A quantum dot of six unit cubes in two layers

Layer 1:
· · · ·
A B · ·

Layer 2:
· · C D
· E F ·

Layers are stacked along z, with x to the right and y up the page. Bound the lowest eigenvalue λ of the continuum −∇² in the union of A to F, with ψ = 0 on its surface. Then bound the probabilities of some well-occupied cubes.

Bounds, including those on probabilities, are rounded outwards (lower ones down, upper ones up). Gaps and the probabilities' ranges come from the printed bounds.

Enlarging the dot lowers λ, so the enclosing 4×2×2 box gives λ ≥ π²(1/16 + 1/4 + 1/4) ≥ 5.551. The ball of the same volume 6, with a radius just under 1.1273, lies lower too (Faber–Krahn), so λ ≥ π²/1.1273² ≥ 7.766. Along a wall-to-wall chord of length ℓ, the kinetic energy is at least π²/ℓ² per unit probability. Summed over the axis-parallel chords through a point, 1/ℓ² is 1/4 + 1/4 + 1 = 3/2 in B, C, E and F; 1/4 + 1 + 1 = 9/4 in A and D. So λ ≥ 3π²/2 ≥ 14.80.

A plane section, which costs at least its own lowest level (certified separately), can replace two of the chords. Each cube then pays for its section and for the chord normal to it.

normal | sections and their lower bounds | a cheapest cube | λ ≥
x | BE, CF 12.33; A, D 19.73 | B: 12.33 + π²/4 | 14.79
y | ABEF 8.58; CD 12.33 | F: 8.58 + π²/4 | 11.04
z | CDEF 8.58; AB 12.33 | E: 8.58 + π²/4 | 11.04

The inscribed 2×1×1 box AB gives λ ≤ 9π²/4 ≤ 22.21. A better trial state mixes the normalized ground states of four boxes, each extended by zero: u₁ on AB (2×1×1, level 22.21), u₂ on BE (1×1×2, level 22.21), u₃ on CF (1×2×1, level 22.21) and u₄ on EF (2×1×1, level 22.21). Where they overlap, (∫uᵢuⱼ, ∫∇uᵢ·∇uⱼ) is (0.360, 5.34) for u₁u₂, u₂u₄ and u₃u₄. These are rounded to the safe side, and ψ = 3u₁ + 5u₂ + 3u₃ + 5u₄ has ∫ψ² ≥ 107.6 and ∫|∇ψ|² ≤ 2097.68, so λ ≤ 19.50.

Hersch's method gives each shared face its own number p, and adds p∫ψ² over that face to the energy on one side and −p∫ψ² on the other, which changes nothing in total. Each cube then separates into intervals with these Robin coefficients at their ends (∞ at walls), and λ is at least the lowest cube's level. The table gives each interval's two coefficients and its ground state, with rounded constants and coordinates measured within the cube, and adds up the exact levels, each rounded down.

cube | x ends: ground state | y | z | level ≥
A | (∞, −2): sinh(1.92x) | (∞, ∞): sin(πy) | (∞, ∞): sin(πz) | −3.67 + 9.86 + 9.86 = 16.05
B | (2, ∞): sin(2.29(1−x)) | (∞, ∞): sin(πy) | (∞, −0.7): sin(0.921z) | 5.23 + 9.86 + 0.84 = 15.93
C | (∞, 2): sin(2.29x) | (−0.7, ∞): sin(0.921(1−y)) | (∞, ∞): sin(πz) | 5.23 + 0.84 + 9.86 = 15.93
D | (−2, ∞): sinh(1.92(1−x)) | (∞, ∞): sin(πy) | (∞, ∞): sin(πz) | −3.67 + 9.86 + 9.86 = 16.05
E | (∞, 0): sin(πx/2) | (∞, ∞): sin(πy) | (0.7, ∞): sin(1.92(1−z)) | 2.46 + 9.86 + 3.68 = 16.00
F | (0, ∞): cos(πx/2) | (∞, 0.7): sin(1.92y) | (∞, ∞): sin(πz) | 2.46 + 3.68 + 9.86 = 16.00

Hence λ ≥ 15.93, set by B and C, which beats the planes' 14.79. Subdividing tightens this. Each row below uses the optimal p on its grid for the lower bound, and Rayleigh–Ritz with piecewise triquadratic functions for the upper one. Graded parts grow as 1:3:5 from both ends.

parts per side | numbers p | functions | lower | upper | gap/upper | time
1 | 5 | 11 | 16.00 | 18.24 | 12% | 7 ms
2 equal | 92 | 207 | 16.80 | 18.01 | 6.7% | 20 ms
4 equal | 944 | 2303 | 17.33 | 17.86 | 3.0% | 0.1 s
4 graded | 944 | 2303 | 17.44 | 17.84 | 2.2% | 0.1 s
6 graded | 3420 | 8591 | 17.61 | 17.81 | 1.1% | 0.7 s

Add a potential ±v where the ground state has probability P. As a trial state it gives λ(±v) ≤ λ ± vP, so with λ ≤ 17.81, Hersch's lower bounds on λ(+v) and λ(−v) confine P.

place | v | λ(+v) ≥ | λ(−v) ≥ | proved range of P | best trial state
E | 5 | 18.34 | 15.09 | 10.6% to 54.4% | 31.3%
B | 5 | 17.81 | 15.41 | at most 48.0% | 16.2%